Barta and Temple with polynomials for a quadratic-plus-quartic potential in a disc

(a) A particle in the unit disc, with ψ = 0 on the boundary, has H = −∇² + V with V = 2r² + 12r⁴ (ħ²/2m = 1). E₀ is its lowest energy. Enclose E₀.
(b) As in (a), with V = 20r² + 12r⁴.

Bounds are rounded outwards (lower ones down, upper ones up), the second level without V is rounded down, and energy variances are rounded up. Gaps and percentages come from the rounded numbers as printed.

(a) The ground state has no node, so work among radial states. Here ∇²ψ = ψ″ + ψ′/r, with weight r.

If ψ > 0 inside, Barta's inequality gives E₀ ≥ inf U, where U = Hψ/ψ.

For ψ = (1 − r²)(1 − r²/3) = 1 − 4r²/3 + r⁴/3, Hψ = 16/3 − 10r²/3 + 28r⁴/3 − 46r⁶/3 + 4r⁸, and
  (3 − r²)(U − 16/3) = 34r²/3 + 34r⁴ − 12r⁶ = r⁴(34 − 12r²) + 34r²/3 ≥ 0
so E₀ ≥ 16/3 > 5.3333.

For ψ = (1 − r²)(1 − 4r²/5 + 7r⁴/25) = 1 − 9r²/5 + 27r⁴/25 − 7r⁶/25, Hψ = 36/5 − 382r²/25 + 462r⁴/25 − 486r⁶/25 + 62r⁸/5 − 84r¹⁰/25, and
  (25 − 20r² + 7r⁴)(U − 209/30) = 35/6 − 188r²/3 + 6337r⁴/30 − 226r⁶ + 84r⁸ = 84(r⁴ − 113r²/84 + 1/4)² + (1369/84)(r² − 7/37)² + 97r⁴/105 ≥ 0
so E₀ ≥ 209/30 > 6.9666.

Without V the second level of this sector is j² > 30, with j the second zero of the Bessel function of order 0. As
  V = 2r² + 12r⁴ ≥ 0
H's second level is E₁ ≥ 30 = ρ. If E₁ ≥ ρ, then (H − E₀)(H − ρ) ≥ 0, so a state of mean energy η < ρ and variance σ² gives Temple's bounds η − σ²/(ρ − η) ≤ E₀ ≤ η.

For ψ = 1 − 7r²/4 + r⁴ − r⁶/4, (H − 7)ψ = −7r²/4 + 21r⁴/2 − 69r⁶/4 + 23r⁸/2 − 3r¹⁰. Averaging over the normalized measure, ⟨rⁿ⟩ = 2/(n + 2). Then
  ‖ψ‖² = ⟨1 − 7r²/2 + 81r⁴/16 − 4r⁶ + 15r⁸/8 − r¹⁰/2 + r¹²/16⟩ = 1 − 7/4 + 27/16 − 1 + 3/8 − 1/12 + 1/112 = 5/21
  (ψ, (H − 7)ψ) = ⟨−7r²/4 + 217r⁴/16 − 299r⁶/8 + 421r⁸/8 − 43r¹⁰ + 337r¹²/16 − 47r¹⁴/8 + 3r¹⁶/4⟩ = −7/8 + 217/48 − 299/32 + 421/40 − 43/6 + 337/112 − 47/64 + 1/12 = 41/2240
  ‖(H − 7)ψ‖² = ⟨49r⁴/16 − 147r⁶/4 + 1365r⁸/8 − 805r¹⁰/2 + 8793r¹²/16 − 1839r¹⁴/4 + 943r¹⁶/4 − 69r¹⁸ + 9r²⁰⟩ = 49/48 − 147/16 + 273/8 − 805/12 + 8793/112 − 1839/32 + 943/36 − 69/10 + 9/11 = 3083/110880
so η = 7 + (41/2240)/(5/21) = 11323/1600 and σ² = (3083/110880)/(5/21) − (123/1600)² < 0.111. Thus E₀ ≥ 11323/1600 − 0.111/(30 − 11323/1600) > 7.0720.

So 7.0720 ≤ E₀ ≤ 7.0769, a gap of 0.083% of the kinetic energy (5.87). Numerically (uncertified) E₀ ≈ 7.07385. On the same scale the lower bounds 5.3333, 6.9666 and 7.0720 miss it by 30%, 1.8% and 0.032%, and the upper by 0.052%.

(b) For ψ = (1 − r²)(1 − 7r²/5 + 4r⁴/5) = 1 − 12r²/5 + 11r⁴/5 − 4r⁶/5, Hψ = 48/5 − 76r²/5 − 36r⁴/5 + 76r⁶/5 + 52r⁸/5 − 48r¹⁰/5, and
  (1 − r)(1 + r)(5 − 7r² + 4r⁴)(U − 48/5) = 196r²/5 − 708r⁴/5 + 572r⁶/5 + 52r⁸ − 48r¹⁰ = r²(r² − 1/2)²[(1 − r²)(44 + 48r²) + 599/50] + (3721/50)r²(r² − 71/122)² ≥ 0
so E₀ ≥ 48/5 = 9.6.

As
  V = 20r² + 12r⁴ ≥ 0
H's second level is E₁ ≥ 30 = ρ.

For ψ = 1 − 7r²/3 + 2r⁴ − 2r⁶/3, (H − 10)ψ = −2/3 + 34r²/3 − 92r⁴/3 + 56r⁶/3 + 32r⁸/3 − 8r¹⁰. Averaging over the normalized measure, ⟨rⁿ⟩ = 2/(n + 2). Then
  ‖ψ‖² = ⟨1 − 14r²/3 + 85r⁴/9 − 32r⁶/3 + 64r⁸/9 − 8r¹⁰/3 + 4r¹²/9⟩ = 1 − 7/3 + 85/27 − 8/3 + 64/45 − 4/9 + 4/63 = 179/945
  (ψ, (H − 10)ψ) = ⟨−2/3 + 116r²/9 − 526r⁴/9 + 340r⁶/3 − 916r⁸/9 + 224r¹⁰/9 + 248r¹²/9 − 208r¹⁴/9 + 16r¹⁶/3⟩ = −2/3 + 58/9 − 526/27 + 85/3 − 916/45 + 112/27 + 248/63 − 26/9 + 16/27 = 59/945
  ‖(H − 10)ψ‖² = ⟨4/9 − 136r²/9 + 508r⁴/3 − 720r⁶ + 4048r⁸/3 − 8032r¹⁰/9 − 4384r¹²/9 + 8000r¹⁴/9 − 1664r¹⁶/9 − 512r¹⁸/3 + 64r²⁰⟩ = 4/9 − 68/9 + 508/9 − 180 + 4048/15 − 4016/27 − 4384/63 + 1000/9 − 1664/81 − 256/15 + 64/11 = 5968/31185
so η = 10 + (59/945)/(179/945) = 1849/179 and σ² = (5968/31185)/(179/945) − (59/179)² < 0.902. Thus E₀ ≥ 1849/179 − 0.902/(30 − 1849/179) > 10.283.

So 10.283 ≤ E₀ ≤ 10.330, a gap of 0.73% of the kinetic energy (6.43). Numerically (uncertified) E₀ ≈ 10.3211. On the same scale the lower bounds 9.600 and 10.283 miss it by 11% and 0.59%, and the upper by 0.14%.